Sums of squares for the cluster chain in a field

Each site n ∈ ℤ has a spin ½, with Pauli matrices Xₙ, Yₙ, Zₙ, and

H = Σₙ [−XₙZₙ₊₁Xₙ₊₂ − 0.25 Zₙ].

Bound the ground-state energy per site, e, by writing H as a constant plus squares.

Bounds are rounded outwards (lower ones down, upper ones up). Gaps come from the printed numbers, unless stated otherwise.

Term by term, e ≥ −1.25. Anticommuting terms do better: (−X₁Z₂X₃ − 0.25Z₁)² = 1.0625, so e ≥ −√1.0625 ≥ −1.031.

A square A†A has a nonnegative mean, and a Pauli string's lies in [−1, 1]. Write ≃ for equality once summed over translates.
A = 7 − Z₁ − Z₃ − 7X₁Z₂X₃ has A†A = 100 − 14Z₁ − 14Z₃ + 2Z₁Z₃ − 98X₁Z₂X₃ ≃ 100 − 28Z₁ + 2Z₁Z₃ − 98X₁Z₂X₃.
B = 10 − Z₃ − Z₁Z₃ − 10X₃Z₄X₅ has B†B = 202 + 2Z₁ − 20Z₃ − 20Z₁Z₃ − 200X₃Z₄X₅ ≃ 202 − 18Z₁ − 20Z₁Z₃ − 200X₁Z₂X₃.
The summand of H is then ≃ 0.0084 A†A + 0.00084 B†B − 1.00968 + 0.00032 Z₁ − 0.0088 X₁Z₂X₃, so e ≥ −1.00968 − 0.00032 − 0.0088 = −1.0188.

Matrix-product states of bond dimension χ give e ≤ −1.015624 (χ = 2), −1.015656 (χ = 4) and −1.015687 (χ = 8 to 32). From its unrounded means, the best has ⟨A†A⟩ = 0.069 and ⟨B†B⟩ = 2.42. With their weights these contribute 0.00058 + 0.00203 = 0.00261 to its excess of about 0.00311 over −1.0188, and the leftover strings the rest. The best product state found has −0.632813, which puts the correlation energy at about 0.382874. Gaps to −1.015687 below are fractions of that.

A semidefinite program finds the best squares built from all strings, of limited length, in a window of sites, with leftover terms of H bounded by their size:

most factors | most sites spanned | window | strings | e ≥ | gap | time
1 | 1 | 4 | 13 | −1.25 | 61% | 0.02 s
1 | 1 | 12 | 37 | −1.25 | 61% | 0.02 s
2 | 2 | 4 | 40 | −1.031 | 4.0% | 0.02 s
2 | 2 | 10 | 112 | −1.01658 | 0.23% | 0.07 s
2 | 3 | 6 | 100 | −1.0176 | 0.50% | 0.05 s
3 | 3 | 4 | 112 | −1.031 | 4.0% | 0.04 s
3 | 3 | 6 | 208 | −1.0176 | 0.50% | 0.2 s
2 | 3 | 10 | 184 | −1.01657 | 0.23% | 0.2 s
3 | 3 | 8 | 304 | −1.01599 | 0.079% | 0.8 s
3 | 3 | 12 | 496 | −1.015701 | 0.0037% | 5 s
3 | 4 | 6 | 397 | −1.0176 | 0.50% | 0.4 s
4 | 4 | 6 | 640 | −1.0176 | 0.50% | 2 s

So −1.015701 ≤ e ≤ −1.015687. The lower bound comes from the row (3, 3, 12), by a separate certificate that is not printed. The row (2, 3, 10) falls from −1.01657 to −1.0172 when the squares may not use YₙXₙ₊₁ anywhere, −1.0172 without XₙYₙ₊₁ and −1.0168 without XₙXₙ₊₁. Dropping Zₙ, XₙXₙ₊₂, ZₙZₙ₊₁, XₙYₙ₊₂ or YₙXₙ₊₂ alone widens its unrounded gap by under 1%. Other strings, which it uses no more than these, were not tested.

uncertified mean | best row's optimum | trial state
XₙZₙ₊₁Xₙ₊₂ | 0.984 | 0.984
Zₙ | 0.126 | 0.126
ZₙZₙ₊₂ | 0.025 | 0.024